A quantum dot of 14 unit cubes in two layers

Layer 1:
A B ·
C D ·
E F ·

Layer 2:
· G H
I J K
L M N

Layers are stacked along z, with x to the right and y up the page. Bound the lowest eigenvalue λ of the continuum −∇² in the union of A to N, with ψ = 0 on its surface. How is the kinetic energy shared between the directions?

Bounds, including the ranges in percent, are rounded outwards (lower ones down, upper ones up). Gaps and those ranges come from the printed bounds.

Enlarging the dot lowers λ, so the enclosing 3×3×2 box gives λ ≥ π²(1/9 + 1/9 + 1/4) ≥ 4.660. The ball of the same volume 14, with a radius just under 1.4952, lies lower too (Faber–Krahn), so λ ≥ π²/1.4952² ≥ 4.414. Along a wall-to-wall chord of length ℓ, the kinetic energy is at least π²/ℓ² per unit probability. Summed over the axis-parallel chords through a point, 1/ℓ² is 1/9 + 1/9 + 1/4 = 17/36 in J and M; 1/9 + 1/4 + 1/4 = 11/18 in B, C, D, E, F, G, I and L; 1/9 + 1/9 + 1 = 11/9 in K and N; 1/9 + 1/4 + 1 = 49/36 in A and H. So λ ≥ 17π²/36 ≥ 4.660.

A plane section, which costs at least its own lowest level (certified separately), can replace two of the chords. Each cube then pays for its section and for the chord normal to it.

normal | sections and their lower bounds | a cheapest cube | λ ≥
x | BDFGJM 3.56; ACEIL 4.69; HKN 10.96 | J: 3.56 + π²/9 | 4.65
y | CDIJK, EFLMN 4.69; ABGH 8.58 | C: 4.69 + π²/9 | 5.78
z | GHIJKLMN 2.72; ABCDEF 3.56 | G: 2.72 + π²/4 | 5.18

The inscribed 2×2×2 box CDEFIJLM gives λ ≤ 3π²/4 ≤ 7.403. A better trial state mixes the normalized ground states of four boxes, each extended by zero: u₁ on CDEFIJLM (2×2×2, level 7.403), u₂ on ABCDEF (2×3×1, level 13.44), u₃ on BDFGJM (1×3×2, level 13.44) and u₄ on GHJKMN (2×3×1, level 13.44). Where they overlap, (∫uᵢuⱼ, ∫∇uᵢ·∇uⱼ) is (0.486, 2.94) for u₁u₂ and u₁u₃; (0.154, 0.170) for u₁u₄; (0.360, 2.18) for u₂u₃ and u₃u₄. These are rounded to the safe side, and ψ = 10u₁ + u₂ + u₃ + 2u₄ has ∫ψ² ≥ 133.76 and ∫|∇ψ|² ≤ 958.42, so λ ≤ 7.166.

Hersch's method gives each shared face its own number p, and adds p∫ψ² over that face to the energy on one side and −p∫ψ² on the other, which changes nothing in total. Each cube then separates into intervals with these Robin coefficients at their ends (∞ at walls), and λ is at least the lowest cube's level. The table gives each interval's two coefficients and its ground state, with rounded constants and coordinates measured within the cube, and adds up the exact levels, each rounded down.

cube | x ends: ground state | y | z | level ≥
A | (∞, −1.2): sinh(0.790x) | (−1.8, ∞): sinh(1.68(1−y)) | (∞, ∞): sin(πz) | −0.63 − 2.82 + 9.86 = 6.41
B | (1.2, ∞): sin(2.09(1−x)) | (−1.2, ∞): sinh(0.790(1−y)) | (∞, 0): sin(πz/2) | 4.37 − 0.63 + 2.46 = 6.20
C | (∞, −0.4): sin(1.26x) | (0.4, 1.8): cos(1.26y − 0.31) | (∞, 0.3): sin(1.74z) | 1.59 + 1.59 + 3.03 = 6.21
D | (0.4, ∞): sin(1.79(1−x)) | (0.3, 1.2): cos(1.10y − 0.27) | (∞, −0.3): sin(1.35z) | 3.20 + 1.20 + 1.82 = 6.22
E | (∞, −0.1): sin(1.50x) | (∞, −0.4): sin(1.26y) | (∞, 0): sin(πz/2) | 2.26 + 1.59 + 2.46 = 6.31
F | (0.1, ∞): sin(1.63(1−x)) | (∞, −0.3): sin(1.35y) | (∞, −0.3): sin(1.35z) | 2.66 + 1.82 + 1.82 = 6.30
G | (∞, 2.2): sin(2.33x) | (−1.5, ∞): sinh(1.29(1−y)) | (0, ∞): cos(πz/2) | 5.41 − 1.66 + 2.46 = 6.21
H | (−2.2, ∞): sinh(2.14(1−x)) | (−0.6, ∞): sin(1.05(1−y)) | (∞, ∞): sin(πz) | −4.58 + 1.10 + 9.86 = 6.38
I | (∞, −0.5): sin(1.17x) | (0.4, ∞): sin(1.79(1−y)) | (−0.3, ∞): sin(1.35(1−z)) | 1.35 + 3.20 + 1.82 = 6.37
J | (0.5, 2.1): sin(1.35(1−x) + 0.57) | (0.3, 1.5): cos(1.16y − 0.25) | (0.3, ∞): sin(1.74(1−z)) | 1.82 + 1.35 + 3.03 = 6.20
K | (−2.1, ∞): sinh(2.03(1−x)) | (0.4, 0.6): cos(0.956y − 0.40) | (∞, ∞): sin(πz) | −4.12 + 0.91 + 9.86 = 6.65
L | (∞, −0.1): sin(1.50x) | (∞, −0.4): sin(1.26y) | (0, ∞): cos(πz/2) | 2.26 + 1.59 + 2.46 = 6.31
M | (0.1, 2.3): sin(1.18(1−x) + 0.47) | (∞, −0.3): sin(1.35y) | (0.3, ∞): sin(1.74(1−z)) | 1.39 + 1.82 + 3.03 = 6.24
N | (−2.3, ∞): sinh(2.25(1−x)) | (∞, −0.4): sin(1.26y) | (∞, ∞): sin(πz) | −5.06 + 1.59 + 9.86 = 6.39

Hence λ ≥ 6.20, set by B and J, which beats the planes' 5.78. Subdividing tightens this. Each row below uses the optimal p on its grid for the lower bound, and Rayleigh–Ritz with piecewise triquadratic functions for the upper one. Graded parts grow as 1:3:5 from both ends.

parts per side | numbers p | functions | lower | upper | gap/upper | time
1 | 22 | 47 | 6.28 | 6.79 | 7.5% | 10 ms
2 equal | 256 | 607 | 6.43 | 6.70 | 4.0% | 50 ms
4 equal | 2368 | 5951 | 6.54 | 6.67 | 1.9% | 0.6 s
4 graded | 2368 | 5951 | 6.574 | 6.660 | 1.3% | 0.4 s
6 graded | 8352 | 21407 | 6.611 | 6.655 | 0.66% | 7.0 s

Let T be the ground state's kinetic energy along one axis. Multiplying that term by t is the same as dividing lengths along the axis by √t, and the new level is at most 6.655 + (t − 1)T.

axis | t | lower | upper | hence
x | 0.64 | 5.760 | 5.833 | T ≤ 2.49
x | 1.44 | 7.50 | 7.61 | T ≥ 1.92
y | 0.64 | 5.957 | 6.021 | T ≤ 1.94
y | 1.44 | 7.27 | 7.39 | T ≥ 1.39
z | 0.64 | 5.549 | 5.639 | T ≤ 3.08
z | 1.44 | 7.753 | 7.835 | T ≥ 2.49

With 6.611 ≤ λ ≤ 6.655, T is 28% to 38% of λ along x (the best trial state has 33.3%), 20% to 30% of λ along y (the best trial state has 25.6%) and 37% to 47% of λ along z (the best trial state has 41.1%).